Inner projections for two particles on a 4-sphere, with dipolar repulsion

Two spin-½ fermions on the surface of a 4-sphere in ℝ⁵ have H = −½(∇₁² + ∇₂²) + V, with V = 20/r³ along the chord r, for unit radius. E is the second level of symmetry ¹Fᵉ, whose states are functions of r times (ζ₁z₂ − ζ₂z₁)(ζ₁² − ζ₂²), with ζ = x + iy.

Bounds are rounded outwards (lower ones down, upper ones up). Gaps come from the printed numbers.

Write the state as f(r) times the free state with orbital momenta 1 and 3. On f, H = 11 + K + V, and means ⟨…⟩ have the weight r⁷(4 − r²)³ on [0, 2]. Here Krᵏ = ¼k(k + 14) rᵏ − k(k + 6) rᵏ⁻², so Kr = −7/r + (15/4)r and Kr² = −16 + 8r². Its levels are 0, 8, 18, 30, … ⟨Krᵏ⟩ = 0 and ⟨r⟩ = 1792/1287 give ⟨r⁻¹⟩ = 320/429, ⟨r²⟩ = 2, ⟨r³⟩ = 7168/2431, ⟨r⁴⟩ = 40/9, ⟨r⁵⟩ = 28672/4199, ⟨r⁶⟩ = 32/3 and ⟨r⁷⟩ = 16384/969.

Schwarz's inequality gives V ≥ |g⟩⟨g|/⟨g²/V⟩ for any g. Choosing g = (K − ε)f makes this weaker repulsion solvable: it lifts as many of K's levels above ε as the quadratic form G = ⟨fg⟩ + ⟨g²/V⟩ has negative directions. Try f = 1 − (1/2)r², with Kf = 8 − 4r² and 1/V = r³/20:
⟨f²⟩ = ⟨1 − r² + (1/4)r⁴⟩ = 1 − 2 + 10/9 = 1/9
⟨r³f²⟩ = ⟨r³ − r⁵ + (1/4)r⁷⟩ = 7168/2431 − 28672/4199 + 4096/969 = 48128/138567.
So G = (12032/692835)(ε − 8)² − (1/9)(ε − 8), negative from 8.000 to 14.398. Hence E − 11 ≥ 14.398.

At ε = 17.74, one of two levels must be lifted:
f = 1 − 0.482r − 0.122r²
g = 3.374/r − 15.788 + 6.74318r + 1.18828r²
⟨fg⟩ ≈ −0.516185
⟨g²/V⟩ ≈ 0.516023.
G ≈ −0.000162 < 0, so E − 11 ≥ 17.74. Bazley's projection on 2, 3, 4, 8 and 16 of K's eigenfunctions gives 17.734, 17.820, 17.839, 17.849263 and 17.849321467.

Building f from the first n of 1, r, r², …, with Rayleigh–Ritz in the same, encloses E − 11. Gaps are relative to V's shift of this level, about 9.85.
n | lower | upper | gap | time
3 | 17.74 | 19.06 | 13% | 10 ms
4 | 17.833 | 17.869 | 0.37% | 20 ms
6 | 17.849289 | 17.849352 | 0.00064% | 20 ms
8 | 17.84932132 | 17.84932164 | 3.2×10⁻⁶% | 40 ms
12 | 17.8493214820 | 17.8493214850 | 3.0×10⁻⁸% | 60 ms
So 28.8493214820 ≤ E ≤ 28.8493214850.